Contact forces on a line: energy bounds for AAB, AAC and AABC with masses 6 : 1 : 1

Particles on a continuous line, at zero total momentum, have H = Σpᵢ²/2mᵢ − Σgᵢⱼ δ(xᵢ − xⱼ), with ħ = 1, masses m_A = 6, m_B = 1 and m_C = 1, and couplings g_AA = 1, g_AB = 2, g_AC = 1 and g_BC = 1. Like particles are bosons. Bound the bottom E of the spectrum of AAB, AAC and AABC, and test its stability.

Bounds given as decimals are rounded outwards (lower ones down, upper ones up), and decimal values of ε down. Percentages come from the printed numbers.

Pairs. If the kinetic energy is shared out as Σaᵢⱼpᵢⱼ², with pᵢⱼ conjugate to xᵢ − xⱼ, each attractive pair contributes at least −g²/4a. With μ the reduced mass, the naive a = 1/[2μ(N − 1)], for N particles, drops the pairs' overall motion, and Hall and Post's a = (mᵢ + mⱼ)/(2μΣm) does not. Their optimized version also mixes spectators' momenta into each pᵢⱼ (particles are numbered alphabetically). Percentages are gaps to the best upper bound, relative to its size.
For AAB, the attractive pairs AA and AB get a = (1/12, 7/24) and E ≥ −3 + 2 × (−24/7) = −69/7 (44%), or a = (2/13, 49/156) and E ≥ −13/8 + 2 × (−156/49) ≥ −7.993 (17%). With p₁₂ = (p₁ − p₂)/2 and p₁₃ = (p₁ − p₃)/2 + (1/4)p₂, the shares can be a = (0.12244, 0.35374), rounded down, and E ≥ −7.696 (13%).
For AAC, the attractive pairs AA and AC get a = (1/12, 7/24) and E ≥ −3 + 2 × (−6/7) = −33/7 (58%), or a = (2/13, 49/156) and E ≥ −13/8 + 2 × (−39/49) ≥ −3.217 (7.8%). With p₁₂ = (p₁ − p₂)/2 and p₁₃ = (p₁ − p₃)/2 + (3/8)p₂, the shares can be a = (0.15703, 0.30814), rounded down, and E ≥ −3.215 (7.8%).
For AABC, the attractive pairs AA, AB, AC and BC get a = (1/18, 7/36, 7/36, 1/3) and E ≥ −9/2 + 2 × (−36/7) + 2 × (−9/7) − 3/4 = −507/28 (88%), or a = (1/7, 7/24, 7/24, 1/7) and E ≥ −7/4 + 2 × (−24/7) + 2 × (−6/7) − 7/4 = −169/14 (25%). With p₁₂ = (p₁ − p₂)/2, p₁₃ = (p₁ − p₃)/2 + (1/4)(p₂ + p₄), p₁₄ = (p₁ − p₄)/2 + (3/8)(p₂ + p₃) and p₃₄ = (p₃ − p₄)/2 + (1/5)(p₁ + p₂), the shares can be a = (0.11760, 0.33629, 0.22485, 0.27736), rounded down, and E ≥ −11.199 (16%).

Orderings. Cut space into the orderings of the particles, and split each contact's g into shares y and y′ for the two orderings that meet there. In one ordering, give the particles numbers u that step up by y from left to right. Completing the squares |∂ᵢΨ + 2mᵢuᵢΨ|², with Σmu shifted to 0, absorbs those shares and leaves the energy ε = −2[Σmu² − (Σmu)²/Σm], so E ≥ min ε. One choice is y = g/2. Another is Barta's, 2mᵢuᵢ = −∂ᵢ ln ψ for ψ = exp(−Σκᵢⱼ|xᵢ − xⱼ|) with κ = μg, and then ε is ψ's local energy. Mirror images are counted together.
For AAB, κ = 3 (AA) and 12/7 (AB).
ordering | ε for y = g/2 | 2mu from ψ | its ε
AAB | −57/13 | −33/7, 9/7, 24/7 | −771/98
ABA | −24 | −33/7, 0, 33/7 | −363/98
Halving is limited by ABA, where u = (0, 1, 2) and E ≥ −2[25 − 13²/13] = −24 (251%). Barta's choice is limited by AAB, and gives E ≥ −771/98 (15%).
For AAC, κ = 3 (AA) and 6/7 (AC).
ordering | ε for y = g/2 | 2mu from ψ | its ε
AAC | −33/13 | −27/7, 15/7, 12/7 | −303/98
ACA | −6 | −27/7, 0, 27/7 | −243/98
Halving is limited by ACA, where u = (0, 1/2, 1) and E ≥ −2[25/4 − (13/2)²/13] = −6 (101%). Barta's choice is limited by AAC, and gives E ≥ −303/98 (3.6%).
For AABC, κ = 3 (AA), 12/7 (AB), 6/7 (AC) and 1/2 (BC).
ordering | ε for y = g/2 | 2mu from ψ | its ε
AABC | −265/28 | −39/7, 3/7, 41/14, 31/14 | −9.342
AACB | −145/28 | −39/7, 3/7, 17/14, 55/14 | −11.057
ABAC | −789/28 | −39/7, −1/2, 27/7, 31/14 | −6.404
ABCA | −685/28 | −39/7, −1/2, 1/2, 39/7 | −5.424
ACAB | −285/28 | −39/7, −1/2, 15/7, 55/14 | −10.812
BAAC | −40/7 | −55/14, −15/7, 27/7, 31/14 | −11.791
Halving is limited by ABAC, where u = (0, 1, 2, 5/2) and E ≥ −2[125/4 − (31/2)²/14] = −789/28 (192%). Barta's choice is limited by BAAC, and gives E ≥ −11.791 (22%).

Best shares. Maximizing min ε, with y + y′ ≥ g at each contact, is a convex problem, whose solution is rounded here. The last column compares its multipliers with the orderings' probabilities in the best one-term trial state, each rounded so that they add up to 1. For AAB:
ordering | y | ε | probability
AAB | 0.5, 1.463 | −6.918 | 0.803 / 0.761
ABA | 0.537, 0.537 | −6.921 | 0.197 / 0.239
So E ≥ −6.921, and with six decimals in y, E ≥ −6.918 (1.2%, 0.05 s).
For AAC:
ordering | y | ε | probability
AAC | 0.5, 0.647 | −2.986 | 0.836 / 0.821
ACA | 0.353, 0.353 | −2.991 | 0.164 / 0.179
So E ≥ −2.991, and with six decimals in y, E ≥ −2.9863 (0.11%, <0.01 s).
For AABC:
ordering | y | ε | probability
AABC | 0.5, 1.403, −0.217 | −9.726 | 0.219 / 0.221
AACB | 0.5, 0.544, 1.217 | −9.726 | 0.147 / 0.135
ABAC | 0.455, 0.597, 0.757 | −9.733 | 0.152 / 0.177
ABCA | 0.51, 0.5, 0.243 | −9.732 | 0.050 / 0.065
ACAB | 0.28, 0.456, 1.49 | −9.723 | 0.111 / 0.108
BAAC | 1.545, 0.5, 0.72 | −9.729 | 0.321 / 0.294
So E ≥ −9.733, and with six decimals in y, E ≥ −9.728 (0.92%, 0.03 s).

Upper bounds. The state exp(−Σ c × gap between neighbours) is continuous if each rate c depends only on the two groups that the gap separates, and an ordering then has weight Π1/c, as does its mirror image.
For AAB, ψ has c = 33/7 (A|AB) and 24/7 (B|AA), and the weighted mean of its ε gives E ≤ −473/70. Rates (5.1, 3.2) give −6.813, and a sum of six such terms gives −6.835 (0.1 s).
For AAC, ψ has c = 27/7 (A|AC) and 12/7 (C|AA), and the weighted mean of its ε gives E ≤ −2.980. Rates (3.9, 1.7) give −2.9817, and a sum of six such terms gives −2.9831 (0.1 s).
For AABC, ψ has c = 39/7 (A|ABC), 55/14 (B|AAC), 31/14 (C|AAB), 36/7 (AA|BC) and 85/14 (AB|AC), and the weighted mean of its unrounded ε gives E ≤ −9.522. Rates (6, 3.6, 2.2, 5.1, 6.4) give −9.606, and a sum of six such terms gives −9.639 (4.4 s).

Result. The same method bounds the fragments, whose energies are the break-up thresholds. For AAB, −6.918 ≤ E ≤ −6.835. The thresholds obey E(AB) ≥ −12/7 and E(AA) ≥ −3/2, so AAB is stable by at least 5.1. For AAC, −2.9863 ≤ E ≤ −2.9831. The thresholds obey E(AA) ≥ −3/2 and E(AC) ≥ −3/7, so AAC is stable by at least 1.4. For AABC, −9.728 ≤ E ≤ −9.639. The thresholds obey E(AAB) ≥ −6.918, E(AAC) ≥ −2.987, E(ABC) ≥ −2.940 and E(AC) + E(AB) ≥ −2.143, and the rest are no lower than the last, so AABC is stable by at least 2.7.